A Delsarte–Yudin test of orthogonal simplices with 2, 2, 4 and 4 vertices as a ground state of 1/r⁴ on S⁷

N = 12 classical particles lie on the unit sphere in ℝ⁸, and r is the chord between two. The energy E sums 1/r⁴ over all 66 pairs, and E₀ is its minimum. The candidate is the vertices of regular simplices of 2, 2, 4 and 4 points, centred at 0 in mutually orthogonal subspaces.

Bounds are rounded outwards (lower ones down, upper ones up). Unlike other decimals, differences from a bound (also as percentages) use its printed value.

The simplices contain 2 pairs with inner product −1 and 12 pairs with inner product −1/3, and the other 52 pairs are orthogonal.

With t = x·y = 1 − r²/2, a pair has f(t) = 1/(2 − 2t)². The zonal polynomials of S⁷ are P₁ = t, P₂ = (8t² − 1)/7, P₃ = (10t³ − 3t)/7, P₄ = (40t⁴ − 20t² + 1)/21, … Decimals are calculated from unrounded values, and then rounded.
t | partners n (mean) | f | P₂ | P₃ | P₄
−1 | 1/3 | 1/16 | 1 | −1 | 1
−1/3 | 2 | 9/64 | −1/63 | 17/189 | −59/1701
0 | 26/3 | 1/4 | −1/7 | 0 | 1/21
So E/N = ½ Σ n f = 79/64. The candidate's structure factors S_k = 1 + Σ n P_k are S₁ = 0, S₂ = 4/63, S₃ = 160/189, S₄ = 2852/1701, so it's a 1-design. Any configuration's S_k are sums of squares, and for h = Σ c_k P_k,
2E/N = 12c₀ − h(1) + Σ n (f − h) + Σ_(k≥1) c_k S_k.
A bound needs h ≤ f and c₁, c₂, … ≥ 0.

Interpolating f at its own −1, −1/3, −1/3, 0, 0 gives Newton coefficients 1/16, 15/128, 9/64, 27/128, 9/32, and h = 1789/5120 + (901/1280) P₁ + (763/1024) P₂ + (609/1280) P₃ + (189/1280) P₄. It proves E₀/N ≥ 0.8855, and misses the candidate by (c₂S₂ + c₃S₃ + c₄S₄)/2 ≈ 0.349.

In an ideal 2-design, the 11 partners would have Σt = −1, Σt² = 1/2. Radau quadrature puts them at −1 and the root of 20t + 1, with weights 0.47, 10.53. The divided differences of f at −1, −1/20, −1/20 are
order 0: 1/16, 100/441, 100/441
order 1: 305/1764, 4000/9261
order 2: 2525/9261
Newton's products expand as
t + 1 = 1 + P₁
(t + 1)(t + 1/20) = 7/40 + (21/20) P₁ + (7/8) P₂
So h = 5993/21168 + (45/98) P₁ + (2525/10584) P₂. The slack f − h = (25/9261)(t + 1)(t + 1/20)²(143 − 101t)/(1 − t)² is nonnegative on [−1, 1). Hence E₀/N ≥ (12c₀ − h(1))/2 = (12 × 5993/21168 − 769/784)/2, and
1.2082 ≤ E₀/N ≤ 1.2344.

These bounds differ by 0.0262, which is 2.1% of the upper bound. Of the slack, 55.0% comes from t = −1/3, 16.0% from t = 0 and 29.0% from S₂. The candidate is not a ground state: numerical descent reaches a verified E/N ≤ 1.2327, which is below the candidate's E/N by 0.0017, or 6.5% of the gap. So 1.2082 ≤ E₀/N ≤ 1.2327.

Lower degrees give 1.155 (degree 1, contacts at −0.091).